Raising a lower bound a few operators at a time: 6 electrons in 6 orbitals of SiC at 3.45 Å

SiC, with its nuclei 3.45 Å apart along z. We keep 6 electrons in 6 localized ROHF/cc-pVTZ orbitals of the triplet, and freeze the other 14. Filled in the mean field: 1 = s(Si), 2 = px(Si). Half filled: 3 = pz(C), 4 = py(C). Empty: 5 = py(Si), 6 = px(C).

Let a_p and b_p remove an up and a down electron from orbital p, and E_pq = a_p†a_q + b_p†b_q. Then H = Σ h_pq E_pq + ½ Σ (pq|rs) (E_pq E_rs − δ_qr E_ps) is defined by these rounded integrals, with h_pq = h_qp and (pq|rs) = (qp|rs) = (rs|pq). Any others are set to zero. That can drop small repulsion integrals, apart from their mean field, which we add to h. With that and the rounding, this H is only a model of the active space. Energies are in millihartree.
h11 = −1906, h22 = −1522, h33 = −1558, h44 = −1527, h55 = −1559, h66 = −1538, h13 = 4, h26 = −2, h45 = −4
(11|11) = 412, (11|22) = 358, (11|33) = 159, (11|44) = 150, (11|55) = 374, (11|66) = 152, (22|22) = 343, (22|33) = 154, (22|44) = 147, (22|55) = 319, (22|66) = 149, (33|33) = 569, (33|44) = 516, (33|55) = 153, (33|66) = 527, (44|44) = 579, (44|55) = 146, (44|66) = 531, (55|55) = 374, (55|66) = 147, (66|66) = 605
(12|12) = 77, (13|13) = 2, (15|15) = 81, (25|25) = 20, (26|26) = 3, (34|34) = 29, (36|36) = 30, (46|46) = 30
(11|13) = 11, (11|26) = −17, (11|45) = 5, (22|13) = 8, (22|26) = −16, (22|45) = 4, (33|13) = −15, (33|26) = 23, (33|45) = −12, (44|13) = −13, (44|26) = 24, (44|45) = −14, (55|13) = 9, (55|26) = −14, (55|45) = 5, (66|13) = −13, (66|26) = 28, (66|45) = −13
(12|16) = −6, (12|23) = 3, (12|36) = −2, (13|26) = −2, (14|15) = 2, (15|35) = 4, (23|36) = 2, (24|46) = 2, (25|56) = −2

E₀ is the lowest energy of this finite-basis H for 6 electrons with total spin 1. ⟨H⟩ is linear in the moments γ_pq = ⟨E_pq⟩ and Γ(pq|rs) = ⟨E_pq E_rs⟩ − δ_qr γ_ps, the spin-free one- and two-electron reduced density matrices (RDMs). As H is real, we can take the state to be real, with γ_pq = γ_qp and Γ(pq|rs) = Γ(rs|pq) = Γ(qp|sr). Minimizing ⟨H⟩ over all values of the moments that meet a chosen set of necessary conditions is a semidefinite program, and gives a lower bound (the variational 2-RDM method, or bootstrap).

Our operators are the excitations E_pq, the triplet excitations M_pq = √6 b_p†a_q, the singlet pairs S_pq = b_q a_p + b_p a_q, the triplet pairs T_pq = √6 a_q a_p, the hole pairs S† and T†, and c_p = √2 a_p and c†. The square roots only clear fractions. Averaging a state over all directions of its spin leaves γ and Γ unchanged, so we always do so, for trial states too. Then γ and Γ determine the averages of our operators' products. Normal ordering gives
⟨E_pq†E_rs⟩ = δ_pr γ_qs + Γ(qp|rs)
⟨M_pq†M_rs⟩ = 3δ_pr γ_qs − Γ(qp|rs) − 2Γ(qs|rp)
⟨S_pq†S_rs⟩ = Γ(pr|qs) + Γ(ps|qr)
⟨T_pq†T_rs⟩ = Γ(pr|qs) − Γ(ps|qr)

The N-representability conditions that we impose are:
- Sum rules, two for the number of electrons and one for the total spin: Σ γ_pp = 6, Σ_r Γ(pq|rr) = 5γ_pq and Σ Γ(pq|qp) = −10.
- Box bounds: 0 ≤ γ_pp ≤ 2, 0 ≤ Γ(pp|qq) ≤ 4, and any other γ is within ±1 and Γ within ±2.
- ⟨A†A⟩ ≥ 0 for each single operator A above.
- The square O†O has ⟨O†O⟩ ≥ 0 for every real combination O of the operators in a chosen basis, so that their moment matrix ⟨A†B⟩ is positive semidefinite. It has a block for each type of operator, and the constant 1 counts as type E. Complete blocks give the P (S, T), Q (S†, T†) and G (E, M) conditions.

This H is small enough to diagonalize, so we do that first. To make a trial state, we take the main kets of the exact lowest state, and optimize and round their amplitudes. This trial state, which we don't normalize, gives an upper bound. In its kets, pq creates the singlet pair a_p†b_q† + a_q†b_p†, pp creates a_p†b_p†, and a lone p creates a_p†.
ψ = 10|11 23 4 5⟩ − 10|11 45 2 3⟩ − |11 44 2 3⟩
Its energy is U ≈ −6259.025. The orbitals hold 2.00, 1.00, 1.00, 1.00, 1.00 and 0.00 electrons. By the gap we mean U minus the lower bound, and by a gain or loss a rise or fall of the lower bound. We also solve with complete blocks beforehand, and use that bound and E₀ to judge our progress and decide when to stop.

We start from 36 operators, and add 9 by a quick search that, after each solve, takes the candidate with the highest estimated gain per operator. That gives this basis:
Complete blocks: S†, T†
Block E: 1, E13, E22, E26, E33, E44, E45, E55, E66
The bound is then −6317.9.

At each step we look for single operators or small groups that would rule out the current minimizer, and shortlist them, mainly by cheap estimates that use ψ. We try each candidate by solving again, and keep the one that raises the bound most per operator. Those that we show or work through are picked afterwards: the winner, and a sample that favours large gains and violations. Choices are made before rounding, and ties or very near ties are broken arbitrarily. Gains, losses and computed bounds follow from the rounded gaps, so a very small gain or loss shows as zero. Moments, matrix entries, weights and other diagnostics are each rounded from unrounded values, so they can disagree in the last digits, or show as zero when small. Numbers are computed in floating point unless they are called proved. Proved bounds are rounded outwards, and the windows between them come from the printed numbers. By the minimizer we mean the optimal moments, taken near their analytic centre if they aren't unique.

The dual solution is a certificate: it writes ⟨H⟩ as the bound plus nonnegative terms, such as weighted squares. A term's slack is its value in ψ, so the slacks add up to the gap and show where the bound, or ψ, falls short. In a tight certificate, an operator's square can therefore have a large weight only if the operator nearly annihilates ψ. A certificate's split into squares isn't unique, so squares that we quote in different places can come from different splits. If a square averages to −v at the minimizer, forcing it up to zero should raise the bound by about kv²/2, where k is its stiffness. A new operator often gains more than that, since it allows other squares too. One extra solve gives the stiffness of every square: 1/k = gᵀ(∇²Φ)⁻¹g, where g is the gradient of that average with respect to the independent moments, and Φ = −μ Σ log det is the interior-point solver's barrier, summed over the blocks and scalar inequalities, at the central path's point with μ = gap/200.

Step 1. The gap is 58.9. We try 12 candidates, and show 9.
Slack in each block or other part of the certificate, leaving out any that rounds to zero: single operators 3, E 8, S† 41, T† 7.
Terms with most slack, taking at most one from each block: the square of S66† + 0.96 S33† + 0.96 S44† + 0.1 S26† + … with weight 7.8 has 31; the square of E66 + 0.9 E44 + 0.9 E33 − 1.71 + … with weight 173 has 6.
(a) The minimizer has Γ(26|66) = −0.84 (0.00 in ψ; coefficient 56 in ⟨H⟩, counting every term with this moment), Γ(22|66) = 0.69 (0.00 in ψ), γ66 = 0.69, Γ(26|62) = 0.69 and Γ(66|66) = 0. For O = M26 − 0.7 M66,
⟨O†O⟩ = [3γ66 − 2Γ(22|66) − Γ(26|62)] + 0.49[3γ66 − 3Γ(66|66)] + 4.2Γ(26|66) = 0.00 + 1.01 − 3.53 = −2.52, against 0 in ψ.
Adding M26 and M66 would give the enlarged matrix the lowest eigenvalue −1.7, whose eigenvector's square has stiffness 4.1, which suggests a gain of 5.9. They gain 3.6.
(b) The minimizer has Γ(24|46) = −0.89 (0.00 in ψ; coefficient 4 in ⟨H⟩), Γ(26|44) = −0.42 (0.00 in ψ; coefficient 48 in ⟨H⟩), Γ(22|44) = 0.49, Γ(24|42) = −0.08, Γ(44|66) = 0.41 and Γ(46|64) = −0.41. For O = S46 + 0.9 S24,
⟨O†O⟩ = [Γ(44|66) + Γ(46|64)] + 0.81[Γ(22|44) + Γ(24|42)] + 1.8[Γ(24|46) + Γ(26|44)] = 0.00 + 0.33 − 2.36 = −2.03, against 0.81 in ψ.
Adding S24 and S46 would give eigenvalue −1.1 and stiffness 22, so we expect 13. They gain 4.5.
(c) For O = S66 + 0.7 S26,
⟨O†O⟩ = 2Γ(66|66) + 0.49[Γ(22|66) + Γ(26|62)] + 2.8Γ(26|66) = 0.00 + 0.68 − 2.35 = −1.67, against 0 in ψ.
Adding S26 and S66 would give eigenvalue −1.1 and stiffness 15, so we expect 9.1. They gain 4.9.
Gains from other candidates: E42 and E46 → 3.3; E54 → 1.8; E62 → 8.9; M26, M44 and M45 → 4.2; S23 and S36 → 3.8; S33, S44 and S66 → 16.4.
We keep E62, which moves an electron from px(Si) to px(C).

Step 2. The gap is 50.0. We try 26 candidates, and show 7.
The off-diagonal moments that lower the minimizer's energy most, relative to ψ, are Γ(46|46) = −0.65 (0.00 in ψ; coefficient 30 in ⟨H⟩), Γ(26|66) = −0.30 (0.00 in ψ; coefficient 56 in ⟨H⟩), Γ(36|36) = −0.50 (0.00 in ψ; coefficient 30 in ⟨H⟩) and Γ(45|66) = 0.49 (0.00 in ψ; coefficient −26 in ⟨H⟩).
Gains from some candidates: E42 and E46 → 1.3; M24, M46 and M56 → 0.1; M26 and M44 → 0.5; S22 and S26 → 0.9; S23 and S36 → 2.5; S44 and S66 → 1.9; T24, T25 and T46 → 1.4.
A larger group can help where its members can't. So when progress is slow, we may also add many of a block's operators at once, and repeatedly drop those that the certificate needs least. Of the groups along the way that are small enough for one step (never over 14) and keep over 15% of the gain that the pruning starts with, we take the one that gains most per operator. Blocks that are hardly violated or lack fewer than four operators are left out. A dash means that the operators added gain too little to be worth pruning, or that pruning left no such group.
block | lowest eigenvalue if complete | missing operators | gain from all | group left by pruning | its gain | per operator
E | −1.8 | 27 | 11.0 | E11, E23, E24, E36, E46, E63, E64 | 6.5 | 0.93
M | −3.4 | 36 | 7.3 | M26, M33, M44 | 3.4 | 1.1
S | −1.5 | 21 | 37.3 | S22, S26, S33, S44, S66 | 28.0 | 5.6
T | −1.3 | 15 | 4.3 | T23, T24, T25, T36, T46 | 3.7 | 0.74
We keep S22, S26, S33, S44 and S66.

Step 3. The gap is 21.96. We try 12 candidates, and show 7.
Terms with most slack: the square of E66 + E33 + 0.99 E44 − 1.96 + … with weight 193 has 7; the square of S46† + 0.77 S24† + 0.06 S56† + 0.03 S25† with weight 2.8 has 4.4; the square of S35 with weight 1.4 has 1.4.
(a) The minimizer has Γ(24|46) = −0.90 (0.00 in ψ; coefficient 4 in ⟨H⟩), Γ(22|44) = 0.87, Γ(24|42) = 0.27, Γ(26|44) = −0.07, Γ(44|66) = 0.18 and Γ(46|64) = −0.18. For O = S46 + 0.6 S24,
⟨O†O⟩ = [Γ(44|66) + Γ(46|64)] + 0.36[Γ(22|44) + Γ(24|42)] + 1.2[Γ(24|46) + Γ(26|44)] = 0.00 + 0.41 − 1.16 = −0.75, against 0.36 in ψ.
Adding S24 and S46 would give eigenvalue −0.55 and stiffness 45, so we expect 6.8. They gain 2.15, though neither helps alone.
(b) The minimizer has Γ(24|25) = 0.29 (0.00 in ψ; coefficient 0 in ⟨H⟩), Γ(22|22) = 0.00, Γ(44|55) = 0.67 and Γ(45|54) = 0.67. For O = S22 − 0.4 S45,
⟨O†O⟩ = 2Γ(22|22) + 0.16[Γ(44|55) + Γ(45|54)] − 1.6Γ(24|25) = 0.00 + 0.21 − 0.46 = −0.25, against 0.16 in ψ.
Adding S45 would give eigenvalue −0.33 and stiffness 3.7, so we expect 0.20. It gains 0.54.
(c) The minimizer has Γ(26|54) = −0.80 (0.00 in ψ; coefficient 0 in ⟨H⟩) and Γ(26|45) = −0.42 (0.00 in ψ; coefficient 0 in ⟨H⟩). For A = E26, B = E45, C = E54 and D = E62,
⟨A†A⟩ = γ66 + Γ(26|62) = 0.58
⟨A†B⟩ = Γ(26|54) = −0.80, ⟨B†B⟩ = γ55 + Γ(45|54) = 1.57
⟨A†C⟩ = Γ(26|45) = −0.42, ⟨B†C⟩ = Γ(45|45) = −0.05, ⟨C†C⟩ = γ44 + Γ(45|54) = 1.53
⟨A†D⟩ = Γ(26|26) = 0.00, ⟨B†D⟩ = Γ(26|45) = −0.42, ⟨C†D⟩ = Γ(26|54) = −0.80, ⟨D†D⟩ = γ22 + Γ(26|62) = 1.14
So O = A + 0.6B + 0.5C + 0.5D has ⟨O†O⟩ = −0.25, against 0.86 in ψ.
Adding E54 would give eigenvalue −0.37 and stiffness 6.5, so we expect 0.44. It gains 0.64.
Gains from other candidates: S23 and S36 → 2.11; S24, S25 and S46 → 2.63; S55 → 0.70; T24, T25 and T46 → 1.61.
We keep S24 and S46.

Step 4. The gap is 19.81. We try 13 candidates, and show 8.
Slack by part: single operators 2.8, E 8.3, S 0.7, S† 6.1, T† 1.9.
(a) The minimizer has Γ(23|36) = −1.17 (0.00 in ψ; coefficient 4 in ⟨H⟩), γ22 = 0.92, γ26 = 0.09, γ66 = 0.34, Γ(23|32) = 0.78 and Γ(36|63) = −0.21. For O = E36 + 0.5 E32,
⟨O†O⟩ = [γ66 + Γ(36|63)] + 0.25[γ22 + Γ(23|32)] + [γ26 + Γ(23|36)] = 0.13 + 0.43 − 1.08 = −0.52, against 0.25 in ψ.
Adding E32 and E36 would give eigenvalue −0.41 and stiffness 44, so we expect 3.7. They gain 1.98, though neither helps alone.
(b) The minimizer has γ33 = 0.93, Γ(22|66) = 0.34, Γ(26|33) = 0.13, Γ(26|62) = 0.34 and Γ(33|33) = 0. For O = M26 − 0.5 M33,
⟨O†O⟩ = [3γ66 − 2Γ(22|66) − Γ(26|62)] + 0.25[3γ33 − 3Γ(33|33)] + [2Γ(23|36) + Γ(26|33)] = 0.00 + 0.70 − 2.21 = −1.51, against 0.75 in ψ.
Adding M26 and M33 would give eigenvalue −1.2 and stiffness 3.5, so we expect 2.5. They gain 1.97.
(c) The minimizer has Γ(24|42) = −0.81 (0.00 in ψ; coefficient 0 in ⟨H⟩), Γ(22|45) = 0.36 (0.05 in ψ; coefficient 8 in ⟨H⟩), Γ(22|44) = 0.81, Γ(22|55) = 0.77, Γ(24|52) = 0.04 and Γ(25|52) = −0.77. For O = S24 − S25,
⟨O†O⟩ = [Γ(22|44) + Γ(24|42)] + [Γ(22|55) + Γ(25|52)] − 2[Γ(22|45) + Γ(24|52)] = 0.00 + 0.00 − 0.80 = −0.80, against 1.0 in ψ.
Adding S25 would give eigenvalue −0.52 and stiffness 3.7, so we expect 0.50. It gains 0.48.
Gains from other candidates: E54 → 0.59; M22, M26 and M33 → 1.99; S55 → 0.84; S56 → 0.17; T23 and T36 → 1.23.
We keep E32 and E36. The new certificate has E32 in the square of E36 + 0.4 E32, with weight 5.0, and its cross terms with E32 supply all of the coefficient 4 of Γ(23|36) in ⟨H⟩.

Step 5. The gap is 17.83. We try 19 candidates, and show 9.
Off the diagonal, the energy is lowered most by Γ(46|64) = −0.29 (0.00 in ψ; coefficient 30 in ⟨H⟩), Γ(11|26) = 0.25 (0.00 in ψ; coefficient −34 in ⟨H⟩) and Γ(45|66) = 0.26 (0.00 in ψ; coefficient −26 in ⟨H⟩).
The minimizer has Γ(25|65) = 0.34 (0.00 in ψ; coefficient −4 in ⟨H⟩), Γ(22|66) = 0.39, Γ(26|62) = 0.39 and Γ(55|55) = 0. For O = S55 − 0.6 S26,
⟨O†O⟩ = 2Γ(55|55) + 0.36[Γ(22|66) + Γ(26|62)] − 2.4Γ(25|65) = 0.00 + 0.28 − 0.82 = −0.54, against 0 in ψ.
Adding S55 would give eigenvalue −0.51 and stiffness 1.6, so we expect 0.21. It gains 0.69.
Other candidates:
add | lowest eigenvector of the enlarged matrix | eigenvalue −v | eigenvector's square in ψ | k | kv²/2 | gain
E42, E46, E56 | 0.6 E56 − 0.6 E42 + 0.6 E46 | −0.79 | 0.33 | 2.6 | 0.81 | 0.69
E54 | 0.6 E26 + 0.4 E54 + 0.4 E62 + 0.4 E45 + … | −0.24 | 0.59 | 3.8 | 0.11 | 0.30
M26, M33, M55 | 0.9 M26 − 0.4 M33 + 0.3 M55 | −0.83 | 0.95 | 2.7 | 0.93 | 0.91
S25 | 0.7 S25 − 0.5 S24 + 0.4 S46 | −0.50 | 0.30 | 3.4 | 0.43 | 0.48
S45, S55 | 0.6 S55 + 0.5 S22 − 0.4 S26 − 0.3 S45 + … | −0.79 | 0.10 | 0.93 | 0.29 | 1.26
S56 | 0.8 S46 + 0.5 S56 + … | −0.27 | <0.001 | 2.3 | 0.08 | 0.21
T25, T46 | 0.8 T46 − 0.6 T25 | −0.70 | 0.72 | 2.5 | 0.61 | 0.77
T25, T46, T56 | 0.7 T46 − 0.5 T56 − 0.5 T25 | −1.1 | 0.41 | 1.4 | 0.85 | 0.92
We keep S55, which takes a singlet pair from py(Si). The new certificate has S55 in the square of S55 + 0.11 S22 − 0.03 S26 + …, with weight 11, and its cross terms with S55 supply 4.9 of the coefficient 20 of Γ(25|25) in ⟨H⟩.

Step 6. The gap is 17.14. We try 17 candidates, and show 7.
The minimizer has Γ(46|65) = −0.73 (0.00 in ψ; coefficient 0 in ⟨H⟩), Γ(46|64) = −0.29 (0.00 in ψ; coefficient 30 in ⟨H⟩), Γ(44|66) = 0.29, Γ(45|66) = 0.24, Γ(55|66) = 0.31 and Γ(56|65) = 0.12. For O = S46 + 0.6 S56,
⟨O†O⟩ = [Γ(44|66) + Γ(46|64)] + 0.36[Γ(55|66) + Γ(56|65)] + 1.2[Γ(45|66) + Γ(46|65)] = 0.00 + 0.15 − 0.59 = −0.44, against 0 in ψ.
Adding S56 would give eigenvalue −0.31 and stiffness 2.2, so we expect 0.11. It gains 0.26.
Other candidates:
add | eigenvector | −v | in ψ | k | kv²/2 | gain
E12 | 0.7 E12 − 0.7 E36 − 0.2 E32 | −0.14 | 0.057 | 55 | 0.54 | 0.44
E16 | 0.7 E16 + 0.6 E36 + 0.3 E32 | −0.028 | 0.078 | 29 | 0.01 | 0.01
S25 | 0.7 S25 − 0.5 S24 + 0.5 S46 | −0.46 | 0.28 | 3.6 | 0.38 | 0.43
S45 | 0.7 S22 + 0.5 S44 − 0.4 S45 + 0.3 S55 + … | −0.32 | 0.11 | 3.5 | 0.18 | 0.57
T25, T46 | 0.8 T46 − 0.6 T25 | −0.74 | 0.71 | 2.6 | 0.71 | 0.90
T25, T46, T56 | 0.7 T46 − 0.5 T56 − 0.5 T25 | −1.1 | 0.41 | 1.4 | 0.85 | 1.04
We keep S45, which takes a singlet pair from py(C) and py(Si). To see why S44 and S45 go together, note that S44|11 44 2 3⟩ = S45|11 45 2 3⟩. These kets have amplitudes −1 and −10 in ψ, so they cancel in S44 − 0.1 S45. Its square averages to 0 in ψ, against 0.010 for S44 alone. The new certificate has S45 in the square of S44 + 0.59 S55 + 0.36 S22 − 0.05 S45 + …, with weight 11.

Step 7. The gap is 16.57. We try 17 candidates, and show 8.
(a) The minimizer has Γ(24|56) = 0.87 (0.00 in ψ; coefficient 0 in ⟨H⟩), Γ(24|42) = −0.92 (0.00 in ψ; coefficient 0 in ⟨H⟩), γ22 = 0.94, γ66 = 0.47 and Γ(56|65) = −0.07. For O = E42 − 0.8 E56,
⟨O†O⟩ = [γ22 + Γ(24|42)] + 0.64[γ66 + Γ(56|65)] − 1.6Γ(24|56) = 0.02 + 0.26 − 1.39 = −1.11, against 1.0 in ψ.
Adding E42 and E56 would give eigenvalue −0.68 and stiffness 4.7, so we expect 1.1. They gain 0.61, though neither helps alone.
(b) The minimizer has Γ(23|36) = −0.80 (0.00 in ψ; coefficient 4 in ⟨H⟩), Γ(12|63) = 0.17 (0.00 in ψ; coefficient −4 in ⟨H⟩), γ26 = 0.16, Γ(12|21) = −0.93, Γ(12|23) = −0.02, Γ(23|32) = 0.46 and Γ(36|63) = −0.17. For O = E12 − E36 − 0.4 E32,
⟨O†O⟩ = [γ22 + Γ(12|21)] + [γ66 + Γ(36|63)] + 0.16[γ22 + Γ(23|32)] − 2Γ(12|63) − 0.8Γ(12|23) + 0.8[γ26 + Γ(23|36)] = 0.01 + 0.30 + 0.22 − 0.34 + 0.02 − 0.51 = −0.30, against 0.16 in ψ.
Adding E12 would give eigenvalue −0.14 and stiffness 56, so we expect 0.55. It gains 0.45.
(c) The minimizer has Γ(26|54) = −1.15 (0.00 in ψ; coefficient 0 in ⟨H⟩), Γ(22|55) = 0.82, Γ(25|52) = −0.82, Γ(44|66) = 0.38 and Γ(46|64) = −0.38. For O = T46 − 0.8 T25,
⟨O†O⟩ = [Γ(44|66) − Γ(46|64)] + 0.64[Γ(22|55) − Γ(25|52)] − 1.6[Γ(24|56) − Γ(26|54)] = 0.76 + 1.05 − 3.23 = −1.42, against 1.3 in ψ.
Adding T25 and T46 would give eigenvalue −0.87 and stiffness 4.1, so we expect 1.6. They gain 1.41.
Gains from other candidates: E46, E52 and E56 → 0.67; M26, M33 and M55 → 1.30; S25 → 0.35; S56 → 0.12; T25, T46 and T56 → 1.62.
We keep T25 and T46. The new certificate has T25 in the square of T46 − 0.63 T25, with weight 1.5.

Step 8. The gap is 15.16. We try 18 candidates.
Terms with most slack: the square of E66 + 0.97 E44 + 0.97 E33 − 2 + … with weight 229 has 7.5.
As a check, we then solve for each operator not yet in block E, with these gains: E11 → 0.00; E12 → 0.38; E14 → 0.00; E15 → 0.00; E16 → 0.02; E21 → 0.08; E23 → 0.00; E24 → 0.00; E25 → 0.00; E31 → 0.00; E34 → 0.00; E35 → 0.00; E41 → 0.00; E42 → 0.00; E43 → 0.00; E46 → 0.00; E51 → 0.00; E52 → 0.00; E53 → 0.00; E54 → 0.39; E56 → 0.00; E61 → 0.00; E63 → 0.00; E64 → 0.00; E65 → 0.00.
And for each not yet in block S: S11 → 0.03; S12 → 0.00; S13 → 0.05; S14 → 0.00; S15 → 0.00; S16 → 0.00; S23 → 0.00; S25 → 0.87; S34 → 0.00; S35 → 0.00; S36 → 0.00; S56 → 0.25.
The best of these is also the best of our candidates. We keep S25, which takes a singlet pair from px(Si) and py(Si). The new certificate has S25 in the square of S25 − 0.07 S24 + 0.06 S46, with weight 15.

Step 9. The gap is 14.29. We try 19 candidates, and show 9.
(a) The minimizer has Γ(26|45) = −0.93 (0.00 in ψ; coefficient 0 in ⟨H⟩) and Γ(25|56) = 0.32 (0.00 in ψ; coefficient −4 in ⟨H⟩). For A = S56, B = S25 and C = S24,
⟨A†A⟩ = Γ(55|66) + Γ(56|65) = 0.24
⟨A†B⟩ = Γ(25|56) + Γ(26|55) = 0.44, ⟨B†B⟩ = Γ(22|55) + Γ(25|52) = 0.00
⟨A†C⟩ = Γ(25|46) + Γ(26|45) = −0.61, ⟨B†C⟩ = Γ(22|45) + Γ(24|52) = 0.02, ⟨C†C⟩ = Γ(22|44) + Γ(24|42) = 0.31
So O = A − 0.8B + 0.7C has ⟨O†O⟩ = −1.2, against 0.49 in ψ.
Adding S56 would give eigenvalue −0.62 and stiffness 5.1, so we expect 1.0. It gains 1.50.
(b) The minimizer has Γ(26|45) = −0.93 (0.00 in ψ; coefficient 0 in ⟨H⟩), Γ(25|46) = 0.32 (0.00 in ψ; coefficient 0 in ⟨H⟩), Γ(22|44) = 0.91, Γ(24|42) = −0.60, Γ(55|66) = 0.34 and Γ(56|65) = −0.10. For O = T56 − 0.7 T24,
⟨O†O⟩ = [Γ(55|66) − Γ(56|65)] + 0.49[Γ(22|44) − Γ(24|42)] − 1.4[Γ(25|46) − Γ(26|45)] = 0.44 + 0.74 − 1.75 = −0.57, against 0.49 in ψ.
Adding T24 and T56 would give eigenvalue −0.68 and stiffness 0.75, so we expect 0.17. They gain 0.47, and separately they gain 0.15 and 0.01.
(c) The minimizer has Γ(23|36) = −0.61 (0.00 in ψ; coefficient 4 in ⟨H⟩), Γ(12|63) = 0.16 (0.00 in ψ; coefficient −4 in ⟨H⟩), Γ(36|63) = −0.17 (0.00 in ψ; coefficient 30 in ⟨H⟩), γ22 = 0.94, γ26 = 0.06, γ66 = 0.42, Γ(12|21) = −0.93, Γ(12|23) = −0.03 and Γ(23|32) = 0.23. For O = E12 − E36 − 0.4 E32,
⟨O†O⟩ = [γ22 + Γ(12|21)] + [γ66 + Γ(36|63)] + 0.16[γ22 + Γ(23|32)] − 2Γ(12|63) − 0.8Γ(12|23) + 0.8[γ26 + Γ(23|36)] = 0.01 + 0.25 + 0.19 − 0.32 + 0.02 − 0.44 = −0.29, against 0.16 in ψ.
Adding E12 would give eigenvalue −0.14 and stiffness 54, so we expect 0.53. It gains 0.41.
Gains from other candidates: E16 → 0.02; E42, E52 and E56 → 1.47; E52 and E56 → 0.46; M26, M33 and M55 → 0.68; T24 → 0.15; T56 → 0.01.
We keep S56, which takes a singlet pair from py(Si) and px(C). Since S56 takes an electron from the nearly empty px(C), it nearly annihilates ψ, and its square averages to about 0 there. The new certificate has S56 in the square of S25 − 0.38 S56, with weight 5.4.

Step 10. The gap is 12.79. We try 17 candidates, and show 8.
Slack by part: single operators 1.5, E 8.0, S 0.3, S† 1.1, T 1.2, T† 0.7.
(a) The minimizer has Γ(23|36) = −0.67 (0.00 in ψ; coefficient 4 in ⟨H⟩), Γ(22|33) = 0.66, Γ(23|32) = 0.45, Γ(26|33) = −0.07, Γ(33|66) = 0.16 and Γ(36|63) = −0.16. For O = S36 + 0.5 S23,
⟨O†O⟩ = [Γ(33|66) + Γ(36|63)] + 0.25[Γ(22|33) + Γ(23|32)] + [Γ(23|36) + Γ(26|33)] = 0.00 + 0.28 − 0.74 = −0.46, against 0.25 in ψ.
Adding S23 and S36 would give eigenvalue −0.36 and stiffness 20, so we expect 1.3. They gain 1.73, though neither helps alone.
(b) The minimizer has Γ(26|45) = −1.07 (0.00 in ψ; coefficient 0 in ⟨H⟩) and Γ(26|54) = −0.54 (0.00 in ψ; coefficient 0 in ⟨H⟩). For A = E26, B = E54, C = E62 and D = E45,
⟨A†A⟩ = γ66 + Γ(26|62) = 0.88
⟨A†B⟩ = Γ(26|45) = −1.07, ⟨B†B⟩ = γ44 + Γ(45|54) = 1.80
⟨A†C⟩ = Γ(26|26) = −0.01, ⟨B†C⟩ = Γ(26|54) = −0.54, ⟨C†C⟩ = γ22 + Γ(26|62) = 1.38
⟨A†D⟩ = Γ(26|54) = −0.54, ⟨B†D⟩ = Γ(45|45) = 0.00, ⟨C†D⟩ = Γ(26|45) = −1.07, ⟨D†D⟩ = γ55 + Γ(45|54) = 1.76
So O = A + 0.7B + 0.7C + 0.6D has ⟨O†O⟩ = −0.52, against 1.3 in ψ.
Adding E54 would give eigenvalue −0.36 and stiffness 3.3, so we expect 0.21. It gains 0.41.
(c) The minimizer has Γ(25|46) = 1.13 (0.00 in ψ; coefficient 0 in ⟨H⟩), Γ(26|45) = −1.07 (0.00 in ψ; coefficient 0 in ⟨H⟩), Γ(22|44) = 0.92, Γ(24|42) = −0.62, Γ(55|66) = 0.36 and Γ(56|65) = −0.35. For O = T56 − 0.8 T24,
⟨O†O⟩ = [Γ(55|66) − Γ(56|65)] + 0.64[Γ(22|44) − Γ(24|42)] − 1.6[Γ(25|46) − Γ(26|45)] = 0.71 + 0.99 − 3.52 = −1.82, against 0.64 in ψ.
Adding T24 and T56 would give eigenvalue −1.5 and stiffness 0.90, so we expect 1.0. They gain 0.83, and separately they gain 0.11 and 0.12.
Gains from other candidates: E12 → 0.38; E46 and E52 → 0.42; M26 and M33 → 0.52; T24 → 0.11; T56 → 0.12.
We keep S23 and S36.

In tables, O combines the new operators, and perhaps some already in the basis, so that its square has a negative average at the minimizer.

Steps 11 and 12, showing only what we keep:
step | gap | add | O | ⟨O†O⟩ | in ψ | gain
11 | 11.06 | E54 | E26 + 0.7 E54 + 0.6 E45 + 0.6 E62 − 0.5 E22 | −0.82 | 1.4 | 0.81
12 | 10.25 | T56 | T56 − 0.8 T46 | −0.86 | 0 | 0.42

With 20 operators added, the bound is −6268.86 and the gap is 9.83. We stop here to keep the program small.

To judge what completing one block would gain, we can add up kv²/2 over the negative eigenvectors that it would have at the last minimizer:
block | lowest eigenvalue | Σ kv²/2 | gain
E | −1.0 | 0.72 | 0.77
M | −0.93 | 0.46 | 0.86
S | −0.068 | 0.01 | 0.06
T | −0.65 | 0.08 | 0.28
Completing every block, which gives all of P, Q and G, would leave a gap of 8.38. Adding the T1 and T2 conditions as well, ⟨O†O + OO†⟩ ≥ 0 for every cubic O, would leave 5.70.

To see which of the first 11 choices still matter, we take each out of the final basis in turn:
operators | gain when added | loss if removed now
E62 | 8.9 | 4.27
S22, S26, S33, S44, S66 | 28.0 | 30.1
S24, S46 | 2.15 | 5.09
E32, E36 | 1.98 | 0.00
S55 | 0.69 | 0.36
S45 | 0.57 | 1.06
T25, T46 | 1.41 | 2.65
S25 | 0.87 | 2.07
S56 | 1.50 | 2.05
S23, S36 | 1.73 | 2.40
E54 | 0.81 | 0.84

A cheaper search takes the candidate with the highest score per operator at each step, without trying the others. Let −v be the lowest eigenvalue that the candidate's block would have at the minimizer, and s the average in ψ of that eigenvector's square. To offset the factors √6, we divide the violations in blocks M, T and T† by 3 before comparing them. From the same start, each score picks up to 14 operators, and stops sooner if it finds no candidate that fits. These are its picks, and the gap after each:
By the violation v: E62 → 50.0; S44 and S66 → 48.1; S33 → 27.54; S26 → 22.42; S45 → 22.18; S22 → 21.42; S55 → 20.37; E54 → 19.95; S24 and S46 → 17.77; E42 and E56 → 16.96; E46 → 16.15.
By the relative violation v/(v + s): E62 → 50.0; M11 and M13 → 50.0; M26 → 49.8; M66 → 49.7; M54 → 49.6; M45 → 49.1; M44 → 47.5; M33 → 44.8; M46 and M56 → 44.8; M24 → 44.7; M42 → 44.5; M64 → 44.0.
By their product v²/(v + s): E62 → 50.0; S44 and S66 → 48.1; S33 → 27.54; S26 → 22.42; S45 → 22.18; S22 → 21.42; S55 → 20.37; S25 and S56 → 18.80; S46 → 18.80; S24 → 16.18; E42 and E56 → 14.78.
The search above, which also added many operators at once and pruned them, left 15.16 after 14 operators.

The sum-of-squares certificate for the conditions that we chose, rounded to rational numbers and verified in exact arithmetic, proves E₀ ≥ −6268.86. These are some of its main squares:
weight | operator | slack
94 | S11† + 0.21 S55† + 0.2 S22† + 0.04 S13† + … | 0.1
26 | S66 + 0.29 S33 + 0.29 S44 + 0.12 S26 + … | 0.02
18 | S44 + 0.27 S33 − 0.07 S45 + … | 0.02
11 | S55 + 0.07 S22 + … | 0.0002
4.7 | T16† − 0.18 T23† + … | 0.2
0.24 | E26 + 0.53 E54 + 0.43 E62 + 0.42 E45 + … | 0.2
Since S11† puts an electron into the nearly full s(Si), it nearly annihilates ψ, and its square averages to about 0 there.

With the trial state, we have proved −6268.86 ≤ E₀ ≤ −6259.02, a window of 9.84. Our earlier diagonalization gave E₀ ≈ −6259.31, so the lower bound is off by 9.55 and the upper by 0.29.